One electron on the bare nuclei of C₃H₇OP (SMILES O=CCCP)

The 12 nuclei of C₃H₇OP are fixed by this idealized Z-matrix, in bohr and degrees:
O1
C2 O1 2.3
C3 C2 2.85 O1 125
C4 C3 2.9 C2 112 O1 0
P5 C4 3.5 C3 112 C2 180
H6 C2 2.1 O1 120 C3 180
H7 C3 2.05 C2 107 O1 −120
H8 C3 2.05 C2 107 O1 125
H9 C4 2.05 C3 110 C2 60
H10 C4 2.05 C3 110 C2 −60
H11 P5 2.65 C4 97 C3 75
H12 P5 2.65 C4 97 C3 170
One nonrelativistic electron in ℝ³ has H = −½Δ − Σ Zᵢ/rᵢ in atomic units. We enclose the deepest levels of this ion, C₃H₇OP⁴⁷⁺.

Bounds are rounded outwards (lower ones down, upper ones up). Percentages come from the printed numbers.

Near a nucleus Z, the other 11 attract by Φ + U₁ + U₂ + …, where the multipole Uₗ has the angular mean square (Mₗrˡ)²/(2l+1), so M₁ is the field. Its 1s level should be near e = −Z²/2 − Φ. Distances are shown rounded, but all sums use them unrounded.
O1: Φ = 6/2.3 + 6/4.58 + 6/5.32 + 15/8.79 + 1/3.81 + 1/5.82 + 1/5.86 + 2×1/5.24 + 1/9.43 + 1/9.70 ≈ 7.950, so e ≈ −39.950. The fields, 1.1 from C2, 0.29 from C3, 0.21 from C4, 0.19 from P5 and 7 more, combine to M₁ = 1.80; M₂ = 0.545 and M₃ = 0.216.
P5: Φ = 8/8.79 + 6/7.91 + 6/5.32 + 6/3.5 + 1/9.51 + 1/5.68 + 1/5.75 + 2×1/4.57 + 2×1/2.65 ≈ 6.159, so e ≈ −118.659. The fields, 0.49 from C4, 0.21 from C3, 0.14 from H11, 0.14 from H12 and 7 more, combine to M₁ = 0.987; M₂ = 0.162 and M₃ = 0.062.

Cutting space into disjoint balls and their exterior, with Neumann conditions, lowers every level. For a nucleus alone in a ball of radius d, the slopes of hydrogen's regular s and p solutions at Zd give floors, in units of Z²: P (d = 1) has its first two levels above −0.501×225 and −0.126×225; O (d = 1) has its first two levels above −0.501×64 and −0.159×64; C (d = 0.7) has no level under −0.522×36; H (d = 0.6) has no level under −2.557. In P5's ball the others attract by at most Σ Z/(distance − 1) ≈ 8/7.79 + 6/6.91 + 6/4.32 + 6/2.5 + 1/8.51 + 1/4.68 + 1/4.75 + 2×1/3.57 + 2×1/1.65, which rounds up to 8.0. The exterior's potential is harmonic, so it is lowest on some ball's surface. For each ball, here are that attraction, the floors under its first two levels, and the floor under the potential on its surface.
ball | others | first | second | surface
O1 | 11.1 | −43.2 | −21.3 | −19.1
C2 | 13.4 | −32.2 | – | −22.0
C3 | 13.6 | −32.4 | – | −22.2
C4 | 14.1 | −32.9 | – | −22.7
P5 | 8.0 | −120.8 | −36.4 | −23.0
H10 (the worst H) | 14.1 | −16.7 | – | −15.8
So at most 2 levels lie under ρ = −36.4, set by P5's second level, and the ground energy is at least −120.8, against −1152 for the united atom. The balls tried give no ρ a full hartree above the 1s levels of C, so those aren't enclosed.

With that count, Temple's lower bound lies about σ²/(−36.4 − e) under the energy of a trial function with variance σ². A plain 1s has σ² ≈ M₁²/Z² + 9M₂²/2Z⁴ + 45M₃²/Z⁶. The factor 1 + Σ Uₗ(1/(lZ²) + r/((l+1)Z)), over l ≤ L, cancels those multipoles and gains about 9M₁²/4Z⁴ + 15M₂²/2Z⁶ + 525M₃²/8Z⁸.
O1: σ² ≈ 1.80²/64 + 0.545²/910 + 0.216²/5825 ≈ 0.051, and with every remainder bounded it is at most 0.052, costing 0.052/3.55 = 0.015. Polarizing gains 0.0018 + 8.5×10⁻⁶ + 1.8×10⁻⁷, and leaves σ² ≤ 0.00047, 3.8×10⁻⁵, 2.7×10⁻⁵ for L = 1, 2, 3.
P5: σ² ≈ 0.987²/225 + 0.162²/11250 + 0.062²/253125 ≈ 0.0043, and with every remainder bounded it is at most 0.0044, costing 0.0044/82.3 = 5.3×10⁻⁵. Polarizing gains 4.3×10⁻⁵ + 1.7×10⁻⁸ + 9.8×10⁻¹¹, and leaves σ² ≤ 2.6×10⁻⁶, 3.0×10⁻⁸, 1.4×10⁻⁸ for L = 1, 2, 3.

Lehmann's method treats the 2 functions together: if (H−λ)(H−ρ) is negative on the span of m of them, m levels lie between λ and ρ. Terms between sites are bounded by Cauchy–Schwarz. This and Ritz's upper bounds take 0.2 s of interval arithmetic. The table has each level's enclosure without polarization, its widths before rounding as L grows, and the best enclosure.
level | near | L=0 | widths at L=1, 2, 3 | best | width/Φ
1 | P5 | [−118.659452, −118.659398] | 3×10⁻⁸, 4×10⁻¹⁰, 2×10⁻¹⁰ | [−118.659441878, −118.659441876] | 3×10⁻⁸%
2 | O1 | [−39.965, −39.950] | 0.0001, 1×10⁻⁵, 6×10⁻⁶ | [−39.951979, −39.951972] | 9×10⁻⁵%

To more digits O1's e is in [−39.9501703, −39.9501702], so level 2 lies between 0.00180 and 0.00181 below it. The balls' −120.8 was 1.8% too low.